Ground-state bootstrap of two planar rotors with dipole-like coupling

The angles φⱼ have period 2π, and nⱼ = −i ∂/∂φⱼ has no cut-off. H = 2n₁² + 2n₂² + V, with
  V = −4 cos 2φ₁ − 0.75 cos(φ₁ + φ₂) − 0.25 cos(φ₁ − φ₂) − 4 cos 2φ₂.
Bound the ground energy E₀ on both sides.

Bounds are rounded outwards (lower ones down, upper ones up). Gaps and growth factors come from the printed numbers.

The ground state is invariant under (φ₁, φ₂) → (−φ₁, −φ₂), (φ₁, φ₂) → (φ₁ + π, φ₂ + π) and (φ₁, φ₂) → (φ₂, φ₁). For an angle θ, write i[H, θ] = 2κm with [θ, m] = i, and V′ = i[m, V]. The stationarity of m sin tθ is the recursion 2κt⟨m cos tθ m⟩ = ⟨V′ sin tθ⟩ − ½κt³⟨cos tθ⟩. For instance, at t = 1:
  θ = 2φ₁: κ = 8, m = 0.5n₁, V′ = 4 sin 2φ₁ + 0.375 sin(φ₁ + φ₂) + 0.125 sin(φ₁ − φ₂)
    ⟨m cos θ m⟩ = (32 − 64⟨cos 2φ₁⟩ + ⟨cos(φ₁ + φ₂)⟩ + 3⟨cos(φ₁ − φ₂)⟩ − 32⟨cos 4φ₁⟩ − 3⟨cos(3φ₁ + φ₂)⟩ − ⟨cos(3φ₁ − φ₂)⟩)/256
  θ = φ₁ + φ₂: κ = 4, m = 0.5n₁ + 0.5n₂, V′ = 4 sin 2φ₁ + 0.75 sin(φ₁ + φ₂) + 4 sin 2φ₂
    ⟨m cos θ m⟩ = (3 − 16⟨cos(φ₁ + φ₂)⟩ + 32⟨cos(φ₁ − φ₂)⟩ − 16⟨cos(3φ₁ + φ₂)⟩ − 3⟨cos(2φ₁ + 2φ₂)⟩ − 16⟨cos(φ₁ + 3φ₂)⟩)/64
  θ = φ₁ − φ₂: κ = 4, m = 0.5n₁ − 0.5n₂, V′ = 4 sin 2φ₁ + 0.25 sin(φ₁ − φ₂) − 4 sin 2φ₂
    ⟨m cos θ m⟩ = (1 + 32⟨cos(φ₁ + φ₂)⟩ − 16⟨cos(φ₁ − φ₂)⟩ − 16⟨cos(3φ₁ − φ₂)⟩ − ⟨cos(2φ₁ − 2φ₂)⟩ − 16⟨cos(φ₁ − 3φ₂)⟩)/64

For a real periodic F, H is the local energy ε = (H exp F)/exp F plus a positive form in the operators ∂ⱼ − ∂ⱼF. Take
  F = 0.33 cos 2φ₁ + 0.19 cos(φ₁ + φ₂) + 0.16 cos(φ₁ − φ₂) + 0.33 cos 2φ₂
  ∂₁F = −0.66 sin 2φ₁ − 0.19 sin(φ₁ + φ₂) − 0.16 sin(φ₁ − φ₂)
  ∂₂F = −0.19 sin(φ₁ + φ₂) + 0.16 sin(φ₁ − φ₂) − 0.66 sin 2φ₂
  ε = −0.9946 − 1.36 cos 2φ₁ − 0.4124 cos(φ₁ + φ₂) − 0.1116 cos(φ₁ − φ₂) − 1.36 cos 2φ₂ + 0.4356 cos 4φ₁ + 0.2508 cos(3φ₁ + φ₂) + 0.2112 cos(3φ₁ − φ₂) + 0.0722 cos(2φ₁ + 2φ₂) + 0.0512 cos(2φ₁ − 2φ₂) + 0.2508 cos(φ₁ + 3φ₂) + 0.2112 cos(φ₁ − 3φ₂) + 0.4356 cos 4φ₂
A sum of squares proves ε ≥ −3.2, so E₀ ≥ −3.2.

At level L, an operator O combines products of up to L of V's exponentials, and of up to L − 1 with one nⱼ. Every state has ⟨O†O⟩ ≥ 0, and the ground state is stationary and has ⟨O†[H, O]⟩ ≥ 0 too. The least and greatest ⟨H⟩ that they allow bound E₀, by exactly checked semidefinite duals. The gap is from the lower bound to the best trial energy, relative to the energy gained from V, −E₀ ≈ 2.12.

L | operators | lower, from ⟨O†O⟩ alone | lower | upper | gap | seconds
1 | 11 | −3.15 | −2.69 | none | 0.27 | 0.1
2 | 43 | −2.195 | −2.1234 | 0.26 | 0.0013 | 0.4
3 | 99 | −2.1231 | −2.1207091 | −0.22 | 1.3×10⁻⁶ | 3

Trial states give E₀ ≤ −2.00 (a product state) and E₀ ≤ −2.1207064 (all |nⱼ| ≤ 15). With constraints left out at level 2:

restriction | lower | distance from the best trial energy grows by
no exponential multiplies an nⱼ | −2.220 | ×37
only multiples of one term's angle | −2.1298 | ×3.4
no product of two exponentials | −2.25 | ×48
no new operator uses φ₁ + φ₂ | −2.138 | ×6.4
no new operator uses φ₁ − φ₂ | −2.138 | ×6.4

The constraints bound other means too. The last two columns are uncertified.

mean of | certified at level 2, with ⟨H⟩ ≤ the trial energy | an optimum of ⟨O†O⟩ ≥ 0 at level 1 | product state
cos(φ₁ − φ₂) | [0.474, 0.547] | 0.55 | 0.55
cos(φ₁ + φ₂) | [0.489, 0.562] | 0.55 | 0.55
cos 2φ₁ | [0.453, 0.473] | 0.55 | 0.48
n₁² | [0.500, 0.552] | 0.45 | 0.59
n₁n₂ | [0.007, 0.020] | 0 within 10⁻⁴ | 0 within 10⁻⁴

Second-order perturbation theory gives −2.0781, which is provably too high. The harmonic approximation min V + ½Σω, with min V ≈ −9 and ω ≈ 8.12, 8.37, gives −0.755, which is provably too high.